Replacing an exponential by a rational function for a Gaussian well in four dimensions

(a) A particle in four dimensions has H = −∇² + V with V = −40e^(−r²) (ħ²/2m = 1). E₀ is its lowest energy with angular momentum ℓ = 1. Enclose E₀ using only rational arithmetic for the lower bound.
(b) As in (a), with ℓ = 2.

Bounds are rounded outwards (lower ones down, upper ones up). Gaps and percentages come from the rounded numbers as printed.

(a) Writing ψ = rYf(r), with Y a spherical harmonic, makes f a radial function in 6 dimensions, with ∇²f = f″ + 5f′/r and weight r⁵.

For real W(r), integrating ‖f′ + Wf‖² by parts gives H = A†A + U, with A = d/dr + W and U = V + div W − W², where div W = W′ + 5W/r (it is enough to treat f that vanish near r = 0). As A†A ≥ 0, E₀ ≥ inf U, and a number lies under U if the difference can be written with no negative term. Cutting the series of e^(r²) makes the well deeper, so V may be replaced by a rational function under it.

With V ≥ −40/(1 + r²) and W = 9r/(r² + 2),
  div W − W² = −9(5r² − 12)/(r² + 2)²
  (r² + 1)(r² + 2)²(U + 105/8) = 105r⁶/8 − 155r⁴/8 + 8r² + 1/2 = (105/8)r²(r² − 31/42)² + 571r²/672 + 1/2 ≥ 0
so E₀ ≥ −105/8 > −13.13.

With V ≥ −40/(1 + r² + r⁴/2) and W = 11r/(r² + 2),
  div W − W² = −11(7r² − 12)/(r² + 2)²
  (r² + 2)²(r⁴ + 2r² + 2)(U + 10) = 10r⁸ − 17r⁶ + 38r⁴ − 50r² + 24 = (r² − 1)²[10(r² − 1/10)² + 239/10] + 5r⁶ ≥ 0
so E₀ ≥ −10.

With V ≥ −40/(1 + r² + r⁴/2 + r⁶/6) and W = 11r/(r² + 2),
  div W − W² = −11(7r² − 12)/(r² + 2)²
  (r² + 2)²(r⁶ + 3r⁴ + 6r² + 6)(U + 47/5) = 47r¹⁰/5 − 56r⁸/5 + 539r⁶/5 + 444r⁴/5 − 894r²/5 + 288/5 = (r² − 1/2)²[(47/5)r²(r² − 9/94)² + 9735r²/94 + 1769/10] + 16(r² − 7/8)² + 3r²/16 + 9/8 ≥ 0
so E₀ ≥ −47/5 = −9.4.

Upper bound. With the true V, f = e^(−ar²/2) has ⟨H⟩ = 3a − 40(a/(a + 1))³, least near a = 4.08. For a = 4, E₀ ≤ 12 − 40(4/5)³ = −212/25 = −8.48.

So −9.40 ≤ E₀ ≤ −8.48, a gap of 7.7% of the kinetic energy (11.9). Numerically (uncertified) E₀ ≈ −8.657. On the same scale the lower bounds −13.13, −10.00 and −9.40 miss it by 38%, 11% and 6.2%, and the upper by 1.5%.

(b) Writing ψ = r²Yf(r), with Y a spherical harmonic, makes f a radial function in 8 dimensions, with ∇²f = f″ + 7f′/r and weight r⁷.

For real W(r), integrating ‖f′ + Wf‖² by parts gives H = A†A + U, with A = d/dr + W and U = V + div W − W², where div W = W′ + 7W/r (it is enough to treat f that vanish near r = 0).

With V ≥ −40/(1 + r²) and W = 9r/(r² + 2),
  div W − W² = −9(3r² − 16)/(r² + 2)²
  (r² + 1)(r² + 2)²(U + 63/8) = 63r⁶/8 − 221r⁴/8 + 20r² + 31/2 = (r² − 2)²(63r²/8 + 31/8) + 4r² ≥ 0
so E₀ ≥ −63/8 > −7.88.

With V ≥ −40/(1 + r² + r⁴/2) and W = 19r/(2(r² + 2)),
  div W − W² = −19(7r² − 32)/(4(r² + 2)²)
  (r² + 2)²(r⁴ + 2r² + 2)(U + 3) = 3r⁸ − 61r⁶/4 + 95r⁴/2 − 69r²/2 + 8 = (r² − 1/2)²[3(r² − 3)² + 23r²/4 + 5] + 5r⁴/2 + 9r²/16 ≥ 0
so E₀ ≥ −3.

With V ≥ −40/(1 + r² + r⁴/2 + r⁶/6) and W = 10r/(r² + 2),
  div W − W² = −40(r − 2)(r + 2)/(r² + 2)²
  (r² + 2)²(r⁶ + 3r⁴ + 6r² + 6)(U + 2) = 2r¹⁰ − 26r⁸ + 84r⁶ + 84r⁴ − 144r² + 48 = (r² − 1/2)²[(r² − 7)²(2r² + 2) + 2(r² − 21/8)² + 20683/608] + (1125/304)(r² − 53/30)² ≥ 0
so E₀ ≥ −2.

Upper bound. With the true V, f = e^(−ar²/2) has ⟨H⟩ = 4a − 40(a/(a + 1))⁴, least near a = 3.21. For a = 3, E₀ ≤ 12 − 40(3/4)⁴ = −21/32 < −0.65.

So −2.00 ≤ E₀ ≤ −0.65, a gap of 11% of the kinetic energy (11.8). Numerically (uncertified) E₀ ≈ −1.095. On the same scale the lower bounds −7.88, −3.00 and −2.00 miss it by 58%, 16% and 7.7%, and the upper by 3.8%.